Anticommutation bounds for the Γ model on a 14-site fragment of the honeycomb lattice

With Pauli matrices X, Y, Z on 14 sites, H is the sum of
YᵢZⱼ + ZᵢYⱼ on i–j = 5–6, 9–10, 11–14, 12–13
XᵢZⱼ + ZᵢXⱼ on i–j = 2–5, 3–4, 6–8, 7–9, 10–12
XᵢYⱼ + YᵢXⱼ on i–j = 1–2, 3–6, 5–7, 8–10, 9–11
Bound its lowest eigenvalue E₀.

Bounds, including those on the stars' eigenvalues, are rounded outwards (lower ones down, upper ones up). Percentages come from the printed bounds.

The 28 terms alone give E₀ ≥ −28×1 = −28. If strings P anticommute in pairs, (Σ cP)² = Σ c². Split H into such groups, and add up their minima:
  Y₅Z₆ + X₆Z₈ + X₃Y₆ ≥ −√3
  Z₅Y₆ + Z₂X₅ + Y₅X₇ ≥ −√3
  Y₉Z₁₀ + X₁₀Z₁₂ + X₈Y₁₀ ≥ −√3
  Z₉Y₁₀ + Z₇X₉ + Y₉X₁₁ ≥ −√3
  Z₁₁Y₁₄ + X₉Y₁₁ ≥ −√2
  Z₁₂Y₁₃ + Z₁₀X₁₂ ≥ −√2
  X₂Z₅ + X₁Y₂ ≥ −√2
  X₃Z₄ + Y₃X₆ ≥ −√2
  Z₆X₈ + Y₈X₁₀ ≥ −√2
  X₇Z₉ + X₅Y₇ ≥ −√2
  the 4 terms left, one by one, ≥ −4
So E₀ ≥ −4×√3 − 4×1 − 6×√2 ≥ −19.414.

Halving some terms between two groups does better:
  0.5Y₅Z₆ + 0.5X₂Z₅ + 0.5X₅Y₇ ≥ −√0.75
  0.5Y₅Z₆ + 0.5X₆Z₈ + 0.5X₃Y₆ ≥ −√0.75
  0.5Z₅Y₆ + 0.5Z₂X₅ + 0.5Y₅X₇ ≥ −√0.75
  0.5Z₅Y₆ + 0.5Z₆X₈ + 0.5Y₃X₆ ≥ −√0.75
  0.5Y₉Z₁₀ + 0.5X₇Z₉ + 0.5X₉Y₁₁ ≥ −√0.75
  0.5Y₉Z₁₀ + 0.5X₁₀Z₁₂ + 0.5X₈Y₁₀ ≥ −√0.75
  0.5Z₉Y₁₀ + 0.5Z₇X₉ + 0.5Y₉X₁₁ ≥ −√0.75
  0.5Z₉Y₁₀ + 0.5Z₁₀X₁₂ + 0.5Y₈X₁₀ ≥ −√0.75
  Y₁₁Z₁₄ + 0.5Y₉X₁₁ ≥ −√1.25
  Z₁₁Y₁₄ + 0.5X₉Y₁₁ ≥ −√1.25
  Y₁₂Z₁₃ + 0.5X₁₀Z₁₂ ≥ −√1.25
  Z₁₂Y₁₃ + 0.5Z₁₀X₁₂ ≥ −√1.25
  0.5X₂Z₅ + X₁Y₂ ≥ −√1.25
  0.5Z₂X₅ + Y₁X₂ ≥ −√1.25
  X₃Z₄ + 0.5Y₃X₆ ≥ −√1.25
  Z₃X₄ + 0.5X₃Y₆ ≥ −√1.25
  0.5X₆Z₈ + 0.5X₈Y₁₀ ≥ −√0.5
  0.5Z₆X₈ + 0.5Y₈X₁₀ ≥ −√0.5
  0.5X₇Z₉ + 0.5X₅Y₇ ≥ −√0.5
  0.5Z₇X₉ + 0.5Y₅X₇ ≥ −√0.5
So E₀ ≥ −8×√0.75 − 8×√1.25 − 4×√0.5 ≥ −18.701.

Or split H into stars, each with half of each of one site's bonds. Their lowest eigenvalues are at least −1 for {1,4,13,14}, −1.367 for {2,3,7,8,11,12} and −1.708 for {5,6,9,10}, so E₀ ≥ −19.034.

From above, take a stabilizer state with Y₅Z₆ = Z₉Y₁₀ = Y₁₁Z₁₄ = Z₁₁Y₁₄ = Y₁₂Z₁₃ = Z₁₂Y₁₃ = X₃Z₄ = Z₃X₄ = Z₆X₈ = X₇Z₉ = X₁Y₂ = Y₁X₂ = Y₅X₇ = −1. Then X₈Y₁₀ = Y₅Z₆·Z₉Y₁₀·Z₆X₈·X₇Z₉·Y₅X₇ = −1. The other 14 terms average 0, as each anticommutes with one of these (Z₅Y₆ with Z₆X₈, Y₉Z₁₀ with X₇Z₉, X₂Z₅ with Y₅Z₆, Z₂X₅ with Y₅Z₆, X₆Z₈ with Y₅Z₆, Z₇X₉ with Z₉Y₁₀, X₁₀Z₁₂ with Z₉Y₁₀, Z₁₀X₁₂ with Z₉Y₁₀, …). So E₀ ≤ −14×1 = −14.

A Lanczos vector on 16,384 states certifies E₀ ≤ −16.75944. Relative to that upper bound, the groups are 12% off, the stars 14% and the stabilizer state 16%. A moment bound minimizes ⟨H⟩ requiring only ⟨O†O⟩ ≥ 0, for O in the span of 1 and:
  the 42 single Paulis (273 moments after symmetry): no gain over −28
  the 28 terms, knowing only which anticommute (Lovász): E₀ ≥ −18.593, 11% off
  the terms, with their true products (352 moments): E₀ ≥ −18.593, 11% off
  + all strings on a site or bond (1806 moments, 2 s): E₀ ≥ −17.399, 3.8% off
  + products of touching terms (3263 moments, 10 s): E₀ ≥ −17.129, 2.2% off

Uncertified means of each type of term:
term | Lovász | last relaxation | a ground state
YZ | −0.701 | −0.697 | −0.674
ZY | −0.701 | −0.714 | −0.725
XZ | −0.649 | −0.600 | −0.579
ZX | −0.649 | −0.549 | −0.538
XY | −0.649 | −0.584 | −0.563
YX | −0.649 | −0.564 | −0.553